Density-matrix conditions for the cation of 2,2′-bithiophene in the Pariser–Parr–Pople model

The neutral parent is C₈H₆S₂, with the SMILES c1csc(-c2cccs2)c1. Its 10 heavy atoms, numbered in that order, have one π orbital each, and the 11 bonds are 1–2–…–9, 1–10, 4–10 and 5–9. The Hamiltonian is H = −t Σ hᵢⱼ + Σ εᵢnᵢ + U Σ nᵢ↑nᵢ↓ + Σ Vᵢⱼ(nᵢ − zᵢ)(nⱼ − zⱼ), where hᵢⱼ = Σσ (c†ᵢσ cⱼσ + h.c.) hops along a bond. Here t = 2.4 eV and U = 11.13 eV. The site energy εᵢ is −8 eV on sulfurs 3 and 9, and 0 elsewhere. The core charge zᵢ is 2 on atoms 3 and 9, and 1 elsewhere. The geometry is idealized as flat, with bonds of 1.4 Å, regular rings and radial bonds from the rings; 3–4–5–6 is trans. The last sum has each pair of atoms once. At r Å apart, Vᵢⱼ is the Mataga–Nishimoto form U/(1 + Ur/14.4) rounded to 0.01 eV, which at the shortest distances gives 5.35 eV at 1.40 Å, 4.05 eV at 2.265 Å and 3.80 eV at 2.495 Å.

We bound E₀, the lowest energy of this finite lattice model with 11 π electrons and any spin, by minimizing ⟨H⟩ under conditions that every two-electron density matrix obeys. The dual solutions are verified in interval arithmetic.

Bounds are rounded outwards (lower ones down, upper ones up). Gaps, gains and their percentages come from the printed numbers.

The Hückel levels are −9.562, −9.221, −3.732, −3.284, −2.400, −0.800, 1.590, 3.076, 3.703 and 4.630 eV, so 11 free electrons leave an open shell, with one in the orbital at −0.800 eV. The best determinant found gives E₀ ≤ −31.313 eV and a Lanczos vector of spin 1/2 over 52,920 determinants gives E₀ ≤ −33.185 eV, a correlation energy of 1.872 eV.

Averaged over spin rotations and the symmetry (1↔7, 2↔8, 3↔9, 4↔5, 6↔10), the one- and two-electron density matrices have 1355 distinct entries, which fix ⟨H⟩ and are tied by ⟨Σnᵢ⟩ = 11 and ⟨c†c(Σnᵢ − 11)⟩ = 0. Condition D asks for ⟨A†A⟩ ≥ 0 for every combination A of products cc, which gives blocks of 55 singlet and 45 triplet pairs. Alone, it lets all 55 electron pairs take the ground state of two electrons with the one-body terms divided by 10, after the products of charges are expanded. That energy is at least −6.5614 eV for a singlet and −6.5612 eV for a triplet, so E₀ ≥ 236.99 + 55×(−6.5614) = −123.8870 eV. This puts 5.63 electrons in one orbital.

Q does the same for c†c†, and G for c†c less a constant, with 100 charge and 100 spin operators. T1 and T2 ask for ⟨A†A + AA†⟩ ≥ 0 with A made of ccc or of c†cc, in which three-electron terms cancel. Here their terms lie on at most two atoms or on one of the 14 connected triples. Symmetry splits the blocks further.

conditions | largest block | seconds | E₀ ≥ | gap/correlation energy
DQ | 30 | 2.8 | −52.139 | 1013%
DG | 50 | 7.7 | −34.516 | 71%
DQG | 50 | 8.2 | −34.074 | 47%
DQG + T1 | 59 | 9.8 | −33.771 | 31%
DQG + T2 terms within a bond | 50 | 8.4 | −34.074 | 47%
DQG + T2 terms on any two atoms | 140 | 12 | −33.977 | 42%
DQG + T1 + T2 | 182 | 24 | −33.637 | 24%

The optima found violate the missing conditions by these lowest eigenvalues, for A with a unit vector of coefficients over distinct products of spin orbitals.

optimum | Q (singlet, triplet) | G (charge, spin) | T1 (spin ½, 3/2) | T2 (spin ½, 3/2)
D | −4.3, −4.3 | −24, −25 | −3.9, −1.7 | −13, −12
DQ | imposed | −3.3, −1.3 | −0.50, −0.49 | −3.2, −0.86
DG | −0.11, −0.025 | imposed | −0.046, ≥ 0 | −0.058, −0.017
DQG | imposed | imposed | −0.014, −0.020 | −0.018, −0.018
DQG + T1 | imposed | imposed | imposed | −0.0081, −0.0093

A most violated T2 operator at the DQG optimum has 8%, 78% and 14% of its weight on one, two and three atoms. Of the 0.437 eV that T1 and T2 gain together, T1 alone brings 69% and T2 within bonds 0%. Taking one block out of DQG lowers its unrounded bound (in eV) by 15.313 for G's charge block, 0.655 for G's spin block, 0.414 for Q's singlets, 0.194 for D's singlets, 0.026 for Q's triplets and 0.022 for D's triplets. Some of the uncertified optimal moments compare with the symmetry-averaged trial state's as follows.

moment | DQ | DQG | all five | trial state
⟨n₁⟩ | 1.011 | 1.023 | 1.019 | 1.024
⟨n₂⟩ | 1.044 | 1.020 | 1.012 | 0.999
⟨n₃⟩ | 1.258 | 1.380 | 1.401 | 1.418
⟨n₄⟩ | 1.162 | 1.068 | 1.066 | 1.062
⟨n₆⟩ | 1.025 | 1.009 | 1.002 | 0.998
⟨n₁↑n₁↓⟩ | 0.011 | 0.160 | 0.168 | 0.181
⟨n₂↑n₂↓⟩ | 0.044 | 0.152 | 0.157 | 0.160
⟨n₃↑n₃↓⟩ | 0.258 | 0.408 | 0.438 | 0.461
⟨n₄↑n₄↓⟩ | 0.162 | 0.192 | 0.214 | 0.228
⟨n₆↑n₆↓⟩ | 0.025 | 0.146 | 0.151 | 0.160
⟨h₁₂⟩ | 0.043 | 1.096 | 1.090 | 1.079
⟨h₁,₁₀⟩ | 0.032 | 1.270 | 1.302 | 1.374
⟨h₂₃⟩ | 0.213 | 1.115 | 1.123 | 1.162
⟨h₃₄⟩ | 0.397 | 0.968 | 0.973 | 0.975
⟨h₄₅⟩ | 0.141 | 0.891 | 0.974 | 1.006
⟨S₁·S₂⟩ | 0.000 | −0.236 | −0.217 | −0.192
⟨S₁·S₁₀⟩ | 0.000 | −0.313 | −0.310 | −0.322
⟨S₂·S₃⟩ | −0.0003 | −0.229 | −0.215 | −0.210
⟨S₃·S₄⟩ | 0.000 | −0.168 | −0.146 | −0.124
natural occupation 5 | 1.000 | 1.834 | 1.845 | 1.909
natural occupation 6 | 1.000 | 1.173 | 1.130 | 1.019
natural occupation 7 | 1.000 | 0.120 | 0.108 | 0.095

As the electron number N varies, the first three rungs give these lower bounds.

N | best determinant | trial spin | E₀ ≤ | DQ | DG | DQG | last gap/correlation energy
10 | −30.043 | 0 | −32.332 | −57.981 | −33.383 | −33.016 | 30%
11 | −31.313 | 1/2 | −33.185 | −52.139 | −34.516 | −34.074 | 47%
12 | −28.050 | 0 | −30.012 | −43.041 | −30.911 | −30.281 | 14%
13 | −17.661 | 1/2 | −19.168 | −27.351 | −21.057 | −19.651 | 32%
14 | −2.910 | 0 | −4.266 | −8.978 | −6.104 | −4.502 | 17%